Raising a lower bound a few operators at a time: 3 electrons in 4 orbitals of BeN at 2.10 Å

BeN, with its nuclei 2.10 Å apart along z. We keep 3 electrons in 4 localized ROHF/cc-pVDZ orbitals of the doublet, and freeze the other 8. Filled in the mean field: 1 = σ(Be–N). Half filled: 2 = p(N). Empty: 3 = p(Be), 4 = σ*(Be–N).

Let a_p and b_p remove an up and a down electron from orbital p, and E_pq = a_p†a_q + b_p†b_q. Then H = Σ h_pq E_pq + ½ Σ (pq|rs) (E_pq E_rs − δ_qr E_ps) is defined by these rounded integrals, with h_pq = h_qp and (pq|rs) = (qp|rs) = (rs|pq). Any others are set to zero. That can drop small repulsion integrals, apart from their mean field, which we add to h. With that and the rounding, this H is only a model of the active space. Energies are in millihartree.
h11 = −1021, h22 = −1088, h33 = −739, h44 = −987, h14 = 140, h23 = 6
(11|11) = 353, (11|22) = 308, (11|33) = 333, (11|44) = 337, (22|22) = 673, (22|33) = 236, (22|44) = 576, (33|33) = 363, (33|44) = 259, (44|44) = 612
(12|12) = 10, (13|13) = 60, (14|14) = 87, (23|23) = 16, (24|24) = 30, (34|34) = 17
(11|14) = 2, (11|23) = 3, (22|14) = −149, (22|23) = −72, (33|14) = 42, (33|23) = 15, (44|14) = −151, (44|23) = −54
(12|13) = 11, (12|24) = −14, (12|34) = 8, (13|24) = 3, (13|34) = 30, (14|23) = 29, (24|34) = −4

E₀ is the lowest energy of this finite-basis H for 3 electrons with total spin 1/2. ⟨H⟩ is linear in the moments γ_pq = ⟨E_pq⟩ and Γ(pq|rs) = ⟨E_pq E_rs⟩ − δ_qr γ_ps, the spin-free one- and two-electron reduced density matrices (RDMs). As H is real, we can take the state to be real, with γ_pq = γ_qp and Γ(pq|rs) = Γ(rs|pq) = Γ(qp|sr). Minimizing ⟨H⟩ over all values of the moments that meet a chosen set of necessary conditions is a semidefinite program, and gives a lower bound (the variational 2-RDM method, or bootstrap).

Our operators are the excitations E_pq, the triplet excitations M_pq = √6 b_p†a_q, the singlet pairs S_pq = b_q a_p + b_p a_q, the triplet pairs T_pq = √6 a_q a_p, the hole pairs S† and T†, and c_p = √2 a_p and c†. The square roots only clear fractions. Averaging a state over all directions of its spin leaves γ and Γ unchanged, so we always do so, for trial states too. Then γ and Γ determine the averages of our operators' products. Normal ordering gives
⟨E_pq†E_rs⟩ = δ_pr γ_qs + Γ(qp|rs)
⟨S_pq†S_rs⟩ = Γ(pr|qs) + Γ(ps|qr)
⟨T_pq†T_rs⟩ = Γ(pr|qs) − Γ(ps|qr)
For holes, add 2δ_pq w_rs + 2δ_rs w_pq − δ_ps w_rq − δ_rq w_ps to each Γ(pq|rs), where w = δ − γ.

The N-representability conditions that we impose are:
- Sum rules, two for the number of electrons and one for the total spin: R = Σ γ_pp − 3, R_pq = Σ_r Γ(pq|rr) − 2γ_pq and V = Σ Γ(pq|qp) are zero.
- Box bounds: 0 ≤ γ_pp ≤ 2, 0 ≤ Γ(pp|qq) ≤ 4, and any other γ is within ±1 and Γ within ±2.
- ⟨A†A⟩ ≥ 0 for each single operator A above.
- The square O†O has ⟨O†O⟩ ≥ 0 for every real combination O of the operators in a chosen basis, so that their moment matrix ⟨A†B⟩ is positive semidefinite. It has a block for each type of operator, and the constant 1 counts as type E. Complete blocks give the P (S, T), Q (S†, T†) and G (E, M) conditions.

This H is small enough to diagonalize, so we do that first. To make a trial state, we take the main kets of the exact lowest state, and optimize and round their amplitudes. This trial state, which we don't normalize, gives an upper bound. In its kets, pq creates the singlet pair a_p†b_q† + a_q†b_p†, pp creates a_p†b_p†, and a lone p creates a_p†.
ψ = 50|11 2⟩ − 6|33 2⟩ − 6|44 2⟩ + 5|11 3⟩ − 5|14 3⟩ − 4|14 2⟩ − 3|24 1⟩
Its energy is U ≈ −2194.704, and its correlation energy, counted from its first ket, is 24. The orbitals hold 1.92, 0.97, 0.05 and 0.06 electrons. By the gap we mean U minus the lower bound, and by a gain or loss a rise or fall of the lower bound. We also solve with complete blocks beforehand, and use that bound and E₀ to judge our progress and decide when to stop.

We start with the operators that come nearest to annihilating ψ, those whose ⟨A†A⟩ in ψ is under 0.2 times its average over all states with this number and spin:
Block E: E12, E13, E14, E23, E24, E33, E34, E43, E44
Block M: all but M21, M22, M31, M32, M41 and M42
Block S: all but S11 and S12
Block S†: S11†, S12†, S13†, S14†, S22†
Block T: all but T12
Block T†: T12†, T13†, T14†
Block c: c3, c4
Block c†: c1†
The bound is then −2888.

At each step we look for single operators or small groups that would rule out the current minimizer, and shortlist them, mainly by cheap estimates that use ψ. We try each candidate by solving again, and keep the one that raises the bound most per operator. Those that we show or work through are picked afterwards: the winner, and a sample that favours large gains and violations. Choices are made before rounding, and ties or very near ties are broken arbitrarily. Gains, losses and computed bounds follow from the rounded gaps, so a very small gain or loss shows as zero. Moments, matrix entries, weights and other diagnostics are each rounded from unrounded values, so they can disagree in the last digits, or show as zero when small. Numbers are computed in floating point unless they are called proved. Proved bounds are rounded outwards, and the windows between them come from the printed numbers, as do percentages. By the minimizer we mean the optimal moments, taken near their analytic centre if they aren't unique.

The dual solution is a certificate: it writes ⟨H⟩ as the bound plus nonnegative terms, such as weighted squares. A term's slack is its value in ψ, so the slacks add up to the gap and show where the bound, or ψ, falls short. In a tight certificate, an operator's square can therefore have a large weight only if the operator nearly annihilates ψ. A certificate's split into squares isn't unique, so squares that we quote in different places can come from different splits.

Step 1. The gap is 693. We try 29 candidates, and show 9.
(a) The minimizer has Γ(12|13) = −2 (0.01 in ψ; coefficient 22 in ⟨H⟩, counting every term with this moment), Γ(11|11) = 0 (1.89 in ψ), γ11 = 0.68, γ22 = 0.95, γ33 = 0.84, Γ(22|33) = 0.82 and Γ(23|32) = 0.80. For O = S11† + 0.9 S23†,
⟨O†O⟩ = [4 − 4γ11 + 2Γ(11|11)] + 0.81[2 − γ22 − γ33 + Γ(22|33) + Γ(23|32)] + 3.6Γ(12|13) = 1.28 + 1.48 − 7.20 = −4.44, against 0.95 in ψ.
Adding S23† would constrain Γ(12|13), whose box-bound term has slack 44. It gains 34.
(b) The minimizer has Γ(14|14) = −2 (−0.22 in ψ; coefficient 87 in ⟨H⟩), γ44 = 0.53 and Γ(14|41) = −0.20. For O = E14 + E41,
⟨O†O⟩ = [γ44 + Γ(14|41)] + [γ11 + Γ(14|41)] + 2Γ(14|14) = 0.33 + 0.48 − 4.00 = −3.19, against 1.6 in ψ.
Adding E41 would constrain Γ(14|14), Γ(14|23) and γ14, whose box-bound terms have slack 154 + 105 + 5 = 264. It gains 270.
(c) The minimizer has Γ(13|13) = −2 (−0.22 in ψ; coefficient 60 in ⟨H⟩) and Γ(33|33) = 0.01. For O = S11 + S33,
⟨O†O⟩ = 2Γ(11|11) + 2Γ(33|33) + 4Γ(13|13) = 0.00 + 0.02 − 8.00 = −7.98, against 2.9 in ψ.
Adding S11 would constrain Γ(14|14), Γ(13|13) and Γ(12|13), whose box-bound terms have slack 154 + 107 + 44 = 305. It gains 336.
Gains from other candidates: E22 → 50; E22, E32 and E41 → 309; M31 → 183; M41 → 162; S23†, S33† and S44† → 279; T24† → 6.
We keep S11, which takes a singlet pair from σ(Be–N).

Step 2. The gap is 357. We try 25 candidates, and show 8.
Slack in each block or other part of the certificate, leaving out any that rounds to zero: box bounds 172, single operators 1, E 10, M 4, S 161, S† 3, T 6.
Terms with most slack, taking at most one from each block: the square of S11 + 0.41 S44 + 0.23 S33 − 0.2 S14 + … with weight 47 has 157; 58(2 + Γ(14|23)) has 105; 28(2 − Γ(12|24)) has 52.
(a) The minimizer has Γ(14|23) = −2 (−0.19 in ψ; coefficient 58 in ⟨H⟩), γ11 = 0.71 (1.92 in ψ), γ33 = 0.91, Γ(14|41) = −0.22 and Γ(23|32) = 0.70. For O = E41 + 0.8 E23,
⟨O†O⟩ = [γ11 + Γ(14|41)] + 0.64[γ33 + Γ(23|32)] + 1.6Γ(14|23) = 0.49 + 1.03 − 3.20 = −1.68, against 1.7 in ψ.
Adding E41 would constrain Γ(14|23), whose box-bound term has slack 105. It gains 147.
(b) The minimizer has Γ(13|24) = −2 (0.09 in ψ; coefficient 6 in ⟨H⟩), Γ(11|22) = 0.54 (1.88 in ψ), Γ(12|21) = −0.41, Γ(33|44) = 0.66 and Γ(34|43) = −0.14. For O = S12 + S34,
⟨O†O⟩ = [Γ(11|22) + Γ(12|21)] + [Γ(33|44) + Γ(34|43)] + 2[Γ(13|24) + Γ(14|23)] = 0.13 + 0.52 − 8.00 = −7.35, against 0.78 in ψ.
Adding S12 would constrain Γ(14|23), Γ(12|24), Γ(13|24) and Γ(11|23), whose box-bound terms have slack 105 + 52 + 13 + 2 = 172. It gains 127.
Gains from other candidates: E11 → 24; E31 → 14; M32 → 19; M41 → 33; M42 → 144; S24† → 64.
We keep E41, which moves an electron from σ(Be–N) to σ*(Be–N). The new certificate has E41 in the square of E33 + 0.88 E41 − 0.86 E44 + 0.5 E23 + …, with weight 66, and its cross terms with E41 supply all of the coefficient 58 of Γ(14|23) in ⟨H⟩.

Step 3. The gap is 209.6. We try 24 candidates, and show 11.
(a) The minimizer has Γ(12|24) = 2 (0.14 in ψ; coefficient −28 in ⟨H⟩), Γ(14|22) = 0.94 (−0.08 in ψ; coefficient −298 in ⟨H⟩), Γ(11|22) = 0.95, Γ(12|21) = −0.57, Γ(22|44) = 0.01 and Γ(24|42) = 0.01. For O = S24 − 0.9 S12,
⟨O†O⟩ = [Γ(22|44) + Γ(24|42)] + 0.81[Γ(11|22) + Γ(12|21)] − 1.8[Γ(12|24) + Γ(14|22)] = 0.02 + 0.31 − 5.29 = −4.96, against 0.69 in ψ.
Adding S12 gains 98.1.
(b) The minimizer has Γ(13|24) = −2 (0.09 in ψ; coefficient 6 in ⟨H⟩), γ11 = 1.03, γ44 = 0.42 and Γ(13|31) = −0.15. For O = E24 + 0.9 E31,
⟨O†O⟩ = [γ44 + Γ(24|42)] + 0.81[γ11 + Γ(13|31)] + 1.8Γ(13|24) = 0.43 + 0.71 − 3.60 = −2.46, against 1.7 in ψ.
Adding E31 gains 11.1.
(c) The minimizer has Γ(12|24) = 2 (0.14 in ψ; coefficient −28 in ⟨H⟩) and Γ(14|22) = 0.94 (−0.08 in ψ; coefficient −298 in ⟨H⟩). For A = S12† and B = S24†,
⟨A†A⟩ = 2 − γ11 − γ22 + Γ(11|22) + Γ(12|21) = 0.49
⟨A†B⟩ = −γ14 + Γ(12|24) + Γ(14|22) = 2.78, ⟨B†B⟩ = 2 − γ22 − γ44 + Γ(22|44) + Γ(24|42) = 0.73
So O = A − B has ⟨O†O⟩ = −4.3, against 0.74 in ψ.
Adding S24† gains 60.3.
Gains from other candidates: E11 → 2.3; E21 → 54.0; M21 → 51.5; M21 and M31 → 67.6; M22 → 67.4; M32 → 16.5; M41 → 22.5; T12 → 29.5.
We keep S12, which takes a singlet pair from σ(Be–N) and p(N).

Step 4. The gap is 111.5. We try 19 candidates.
Terms with most slack: the square of E33 − 0.85 E44 + 0.78 E41 + 0.73 E14 + … with weight 58 has 56; the square of S14 + 0.74 S11 + 0.69 S33 − 0.44 S22 + … with weight 27 has 36.
As a check, we then solve for each operator not yet in block E, with these gains: the constant → 5.7; E11 → 0.7; E21 → 0.7; E22 → 28.9; E31 → 4.2; E32 → 6.0; E42 → 9.4.
And for each not yet in block M: M21 → 1.6; M22 → 5.5; M31 → 3.5; M32 → 2.7; M41 → 6.2; M42 → 0.4.
And for each not yet in block S†: S23† → 2.3; S24† → 0.0; S33† → 0.5; S34† → 0.0; S44† → 0.1.
And for each not yet in block T: T12 → 35.0.
And for each not yet in block T†: T23† → 0.0; T24† → 0.0; T34† → 0.3.
The best of these is also the best of our candidates. We keep T12, which takes a triplet pair from σ(Be–N) and p(N).

If a square averages to −v at the minimizer, forcing it up to zero should raise the bound by about kv²/2, where k is its stiffness. A new operator often gains more than that, since it allows other squares too. One extra solve gives the stiffness of every square: 1/k = gᵀ(∇²Φ)⁻¹g, where g is the gradient of that average with respect to the independent moments, and Φ = −μ Σ log det is the interior-point solver's barrier, summed over the blocks and scalar inequalities, at the central path's point with μ = gap/200. These estimates can be a poor guide, so we leave them out at steps where box bounds account for much of the gap.

Step 5. The gap is 76.5. We try 19 candidates, and show 9.
Slack by part: E 11, M 3, S 40, S† 3, T 20.
(a) The minimizer has Γ(11|11) = 0.98 (1.89 in ψ) and γ33 = 0.34 (0.05 in ψ). For A = E33, B = E11, C = E14 and D = 1,
⟨A†A⟩ = γ33 + Γ(33|33) = 0.38
⟨A†B⟩ = Γ(11|33) = 0.06, ⟨B†B⟩ = γ11 + Γ(11|11) = 2.38
⟨A†C⟩ = Γ(14|33) = −0.12, ⟨B†C⟩ = γ14 + Γ(11|14) = −0.49, ⟨C†C⟩ = γ44 + Γ(14|41) = 0.34
⟨A†D⟩ = γ33 = 0.34, ⟨B†D⟩ = γ11 = 1.40, ⟨C†D⟩ = γ14 = −0.14, ⟨D†D⟩ = 1
So O = A + 0.9B + 0.8C − 1.3D has ⟨O†O⟩ = −0.44, against 0.21 in ψ.
Adding the constant and E11 would give the enlarged matrix the lowest eigenvalue −0.18, whose eigenvector's square has stiffness 2300, which suggests a gain of 37. They gain 57.9, and separately they gain 0.0 and 5.2.
(b) The minimizer has Γ(11|11) = 0.98 (1.89 in ψ) and Γ(11|14) = −0.35 (−0.11 in ψ; coefficient 4 in ⟨H⟩). For A = E22, B = E14 and C = E11,
⟨A†A⟩ = γ22 + Γ(22|22) = 1.04
⟨A†B⟩ = Γ(14|22) = 0.10, ⟨B†B⟩ = γ44 + Γ(14|41) = 0.34
⟨A†C⟩ = Γ(11|22) = 1.54, ⟨B†C⟩ = γ14 + Γ(11|14) = −0.49, ⟨C†C⟩ = γ11 + Γ(11|11) = 2.38
So O = A − 0.9B − 0.8C has ⟨O†O⟩ = −0.51, against 0.30 in ψ.
Adding E11 and E22 would give eigenvalue −0.50 and stiffness 710, so we expect 89, except that a gain can't exceed the gap. They gain 57.9, and separately they gain 5.2 and 8.3.
Gains from other candidates: the constant and E22 → 57.9; E22 → 8.3; M21 → 0.0; M31 → 0.1; M41 → 0.3; S23† → 1.2; S44† → 0.3.
We keep the constant and E11. The new certificate has E11 in the square of E11 + E33 + 0.75 E14 − 1.93 + …, with weight 165, and its cross terms with E11 supply 246 of the coefficient 280 of γ14 in ⟨H⟩.

Step 6. The gap is 18.61. We try 21 candidates, and show 10.
Slack by part: single operators 0.5, E 7.4, M 1.3, S 7.0, T 2.4.
Terms with most slack: the square of E11 + E33 + 0.75 E14 − 1.93 + … with weight 165 has 6.4; the square of S33 + 0.63 S23 + 0.59 S44 + 0.38 S11 + … with weight 31 has 3.9; the square of T24 + 0.77 T34 + 0.32 T13 − 0.3 T12 with weight 22 has 1.4.
(a) The minimizer has Γ(12|13) = −0.266 (0.01 in ψ; coefficient 22 in ⟨H⟩), Γ(11|11) = 1.779 (1.89 in ψ), γ11 = 1.838, γ22 = 0.95, γ33 = 0.11, Γ(22|33) = 0.05 and Γ(23|32) = 0.05. For O = S11† + 0.5 S23†,
⟨O†O⟩ = [4 − 4γ11 + 2Γ(11|11)] + 0.25[2 − γ22 − γ33 + Γ(22|33) + Γ(23|32)] + 2Γ(12|13) = 0.206 + 0.260 − 0.532 = −0.066, against 0.38 in ψ.
Adding S23† would give eigenvalue −0.095 and stiffness 27, so we expect 0.12. It gains 0.24.
(b) The minimizer has Γ(14|23) = −0.397 (−0.19 in ψ; coefficient 58 in ⟨H⟩), γ44 = 0.100, Γ(14|14) = −0.28, Γ(14|32) = −0.01 and Γ(14|41) = 0.034. For O = E14 + 0.4 E32 + 0.1 E41,
⟨O†O⟩ = [γ44 + Γ(14|41)] + 0.16[γ22 + Γ(23|32)] + 0.01[γ11 + Γ(14|41)] + 0.8Γ(14|23) + 0.2Γ(14|14) + 0.08Γ(14|32) = 0.134 + 0.160 + 0.019 − 0.318 − 0.056 − 0.001 = −0.062, against 0.053 in ψ.
Adding E32 would give eigenvalue −0.087 and stiffness 460, so we expect 1.7. It gains 3.17.
Gains from other candidates: E21 and E31 → 2.41; M21 → 0.41; M21, M31 and M42 → 2.80; M21 and M42 → 0.80; M31 → 0.82; S23† and S33† → 1.19; S23†, S33† and S44† → 2.05; S23† and S44† → 0.71.
We keep E32, which moves an electron from p(N) to p(Be).

Step 7. The gap is 15.44. We try 19 candidates, and show 9.
(a) The minimizer has Γ(12|13) = −0.27 (0.01 in ψ; coefficient 22 in ⟨H⟩), γ22 = 0.941 (0.972 in ψ), Γ(12|24) = 0.21 (0.14 in ψ; coefficient −28 in ⟨H⟩), γ11 = 1.84, Γ(12|21) = −0.936, Γ(13|31) = −0.04, Γ(13|42) = 0.02 and Γ(24|42) = −0.02. For O = E12 − 0.2 E42 + 0.1 E31,
⟨O†O⟩ = [γ22 + Γ(12|21)] + 0.04[γ22 + Γ(24|42)] + 0.01[γ11 + Γ(13|31)] − 0.4Γ(12|24) + 0.2Γ(12|13) − 0.04Γ(13|42) = 0.005 + 0.037 + 0.018 − 0.084 − 0.054 − 0.001 = −0.079, against 0.051 in ψ.
Adding E31 and E42 would give eigenvalue −0.10 and stiffness 690, so we expect 3.5. They gain 3.17, and separately they gain 1.44 and 1.39.
(b) For O = E12 − 0.2 E42,
⟨O†O⟩ = [γ22 + Γ(12|21)] + 0.04[γ22 + Γ(24|42)] − 0.4Γ(12|24) = 0.005 + 0.037 − 0.084 = −0.042, against 0.029 in ψ.
Adding E42 would give eigenvalue −0.045 and stiffness 1200, so we expect 1.2. It gains 1.39.
Gains from other candidates: E31 → 1.44; M21 and M31 → 2.34; M31 → 0.23; M31 and M42 → 0.45; S23† → 1.32; S33† → 0.13; S44† → 0.20.
We keep E31 and E42.

Step 8. The gap is 12.27. We try 11 candidates, and show 8.
Slack by part: E 7.5, M 0.3, S 4.2, S† 0.2, T 0.1.
(a) The minimizer has Γ(12|13) = −0.14 (0.01 in ψ; coefficient 22 in ⟨H⟩) and Γ(13|31) = −0.043 (−0.019 in ψ; coefficient 60 in ⟨H⟩). For A = E13, B = E43, C = E21 and D = E31,
⟨A†A⟩ = γ33 + Γ(13|31) = 0.053
⟨A†B⟩ = Γ(13|34) = 0.025, ⟨B†B⟩ = γ33 + Γ(34|43) = 0.07
⟨A†C⟩ = Γ(12|13) = −0.138, ⟨B†C⟩ = Γ(12|43) = 0.00, ⟨C†C⟩ = γ11 + Γ(12|21) = 0.96
⟨A†D⟩ = Γ(13|13) = −0.259, ⟨B†D⟩ = Γ(13|43) = 0.01, ⟨C†D⟩ = Γ(12|31) = −0.12, ⟨D†D⟩ = γ11 + Γ(13|31) = 1.81
So O = A − 0.3B + 0.2C + 0.15D has ⟨O†O⟩ = −0.018, against 0.049 in ψ.
Adding E21 would give eigenvalue −0.031 and stiffness 1300, so we expect 0.62. It gains 0.77.
(b) The minimizer has Γ(11|11) = 1.76 (1.89 in ψ) and Γ(12|13) = −0.14 (0.01 in ψ; coefficient 22 in ⟨H⟩). For A = S11†, B = S22† and C = S23†,
⟨A†A⟩ = 4 − 4γ11 + 2Γ(11|11) = 0.11
⟨A†B⟩ = 2Γ(12|12) = −0.16, ⟨B†B⟩ = 4 − 4γ22 + 2Γ(22|22) = 0.25
⟨A†C⟩ = 2Γ(12|13) = −0.28, ⟨B†C⟩ = −2γ23 + 2Γ(22|23) = −0.28, ⟨C†C⟩ = 2 − γ22 − γ33 + Γ(22|33) + Γ(23|32) = 1.00
So O = A + 0.7B + 0.4C has ⟨O†O⟩ = −0.21, against 0.22 in ψ.
Adding S23† would give eigenvalue −0.13 and stiffness 69, so we expect 0.58. It gains 0.36.
Gains from other candidates: M21 and M31 → 0.82; M22 → 0.05; M31 → 0.06; M41 → 0.23; S23†, S33† and S44† → 2.27; S33† → 0.13.
We keep E21, which moves an electron from σ(Be–N) to p(N).

Step 9. The gap is 11.50. We try 11 candidates, and show 7.
Terms with most slack: the square of E11 + 0.89 E33 + 0.71 E14 − 1.93 + … with weight 202 has 5.2; the square of S44 + 0.55 S33 + 0.26 S23 + 0.25 S11 + … with weight 44 has 1.6.
(a) The minimizer has Γ(11|11) = 1.77 (1.89 in ψ) and Γ(12|13) = −0.10 (0.01 in ψ; coefficient 22 in ⟨H⟩). For A = S11†, B = S23†, C = S44† and D = S33†,
⟨A†A⟩ = 4 − 4γ11 + 2Γ(11|11) = 0.118
⟨A†B⟩ = 2Γ(12|13) = −0.19, ⟨B†B⟩ = 2 − γ22 − γ33 + Γ(22|33) + Γ(23|32) = 0.99
⟨A†C⟩ = 2Γ(14|14) = −0.62, ⟨B†C⟩ = 2Γ(24|34) = 0.02, ⟨C†C⟩ = 4 − 4γ44 + 2Γ(44|44) = 3.67
⟨A†D⟩ = 2Γ(13|13) = −0.51, ⟨B†D⟩ = −2γ23 + 2Γ(23|33) = −0.25, ⟨C†D⟩ = 2Γ(34|34) = 0.08, ⟨D†D⟩ = 4 − 4γ33 + 2Γ(33|33) = 3.71
So O = A + 0.2B + 0.2C + 0.1D has ⟨O†O⟩ = −0.090, against 0.072 in ψ.
Adding S23†, S33† and S44† would give eigenvalue −0.13 and stiffness 78, so we expect 0.66. They gain 1.53, though none of them helps alone.
(b) The minimizer has Γ(11|11) = 1.77 (1.89 in ψ) and Γ(12|13) = −0.10 (0.01 in ψ; coefficient 22 in ⟨H⟩). For A = S11†, B = S23† and C = S44†,
⟨A†A⟩ = 4 − 4γ11 + 2Γ(11|11) = 0.118
⟨A†B⟩ = 2Γ(12|13) = −0.194, ⟨B†B⟩ = 2 − γ22 − γ33 + Γ(22|33) + Γ(23|32) = 0.99
⟨A†C⟩ = 2Γ(14|14) = −0.616, ⟨B†C⟩ = 2Γ(24|34) = 0.02, ⟨C†C⟩ = 4 − 4γ44 + 2Γ(44|44) = 3.67
So O = A + 0.2B + 0.2C has ⟨O†O⟩ = −0.018, against 0.13 in ψ.
Adding S23† and S44† would give eigenvalue −0.059 and stiffness 55, so we expect 0.10. They gain 0.16, though neither helps alone.
Gains from other candidates: M21, M31 and M42 → 0.39; M22 → 0.03; M31 → 0.06; M41 → 0.20; S23† and S33† → 0.17.
We keep S23†, S33† and S44†. To see why S11† and S33† go together, note that S11†|33 2⟩ = S33†|11 2⟩. These kets have amplitudes −6 and 50 in ψ, so they cancel in S11† + 0.12 S33†. Its square averages to 0.055 in ψ, against 0.11 for S11† alone. The new certificate has S33† in the square of S11† + 0.16 S23† + 0.15 S44† + 0.15 S33† + …, with weight 21, and its cross terms with S33† supply 12 of the coefficient 60 of Γ(13|13) in ⟨H⟩.

With 13 operators added, the bound is −2204.67 and the gap is 9.97. We stop here, because little is left to gain in this way.

Completing every block, which gives all of P, Q and G, would leave a gap of 9.97. Adding the T1 and T2 conditions as well, ⟨O†O + OO†⟩ ≥ 0 for every cubic O, would leave 2.585.

To see which of the first 8 choices still matter, we take each out of the final basis in turn:
operators | gain when added | loss if removed now
S11 | 336 | 9.54
E41 | 147 | 21.0
S12 | 98.1 | 1.17
T12 | 35.0 | 1.29
1, E11 | 57.9 | 59.7
E32 | 3.17 | 4.04
E31, E42 | 3.17 | 1.30
E21 | 0.77 | 0.03

For a proof in whole numbers, we take the conditions that we chose, and leave out operators or split blocks wherever that loses little. We then search for whole numbers near their sum-of-squares certificate for 10⟨H⟩, by lattice reduction and simulated annealing, having found nothing good enough for 2⟨H⟩ or 4⟨H⟩. Each Gram matrix Z below is given by its lower triangle. It is positive semidefinite, since in Gaussian elimination no pivot is negative, and a zero pivot has only zeros beside it, and so Σ Z_AB ⟨A†B⟩ ≥ 0.

1: 5090
E11: −2654 1384
E33: −2601 1357 1344
E14: −2368 1236 1222 1118
E23: −1234 644 639 584 316
E44: −849 442 424 386 199 150
E41: −525 274 270 247 130 86 55
E32: −266 139 137 127 66 43 28 15
Pivots: 5090, 0.17, 11, 3.3, 10, 1.6, 0.21, 0.11

E12: 387
E13: 123 70
E43: 114 13 64
E34: 43 29 −5 19
E42: −82 −25 −26 −8 18
E31: 34 16 5 7 −7 4
Pivots: 387, 31, 13, 3.7, 0.50, 0.03

S33: 663
S44: 40 512
S22: 3 71 228
S14: 133 −250 −70 170
S23: 18 −21 −28 37 122
S11: 112 64 1 −4 8 26
Pivots: 663, 510, 218, 7.1, 71, 0.004

S13: 1020
S24: −178 687
S34: 345 −62 409
S12: −47 −33 44 17
Pivots: 1020, 656, 292, 0.02

S11†: 181
S22†: 24 6
S23†: 30 4 5
S33†: 30 4 5 5
S44†: 30 4 5 5 5
Pivots: 181, 2.8, 0.03, 0, 0

T13: 196
T24: 144 107
T34: −65 −48 24
T12: −34 −25 11 6
Pivots: 196, 1.2, 2.4, 0.07

Single squares, with |O|² = O†O: 175|T14|²
Sum rules: −5389 R + 116 R11 − 2964 R14 + 2941 R22 − 1344 R23 − 716 R33 + 2025 R44 − 149 V
Subtract the averages of all these from 10⟨H⟩. For example, these coefficients of 10⟨H⟩ split as follows:
γ14: 2800 = −3128 (E) + 5928 (sum rules)
Γ(12|21): 100 = 387 (E) + 17 (S) − 6 (T) − 298 (sum rules)
Γ(13|13): 600 = 32 (E) + 448 (S) + 120 (S†)
Γ(14|14): 870 = 494 (E) + 256 (S) + 120 (S†)
Γ(14|22): −2980 = −66 (S) + 50 (T) − 2964 (sum rules)
Γ(14|23): 580 = 514 (E) + 88 (S) − 22 (T)
The remainder is −22055 + 105Γ(22|22) + 8Γ(22|33), which by the box bounds is at least −22055.
So E₀ ≥ −22055/10. The computed bound was −2204.67, so this shorter proof gives up 0.83.

With the trial state, we have proved −2205.50 ≤ E₀ ≤ −2194.70, a window of 10.80, or 45% of ψ's correlation energy. Our earlier diagonalization gave E₀ ≈ −2196.05, so the lower bound is off by 9.45 and the upper by 1.35.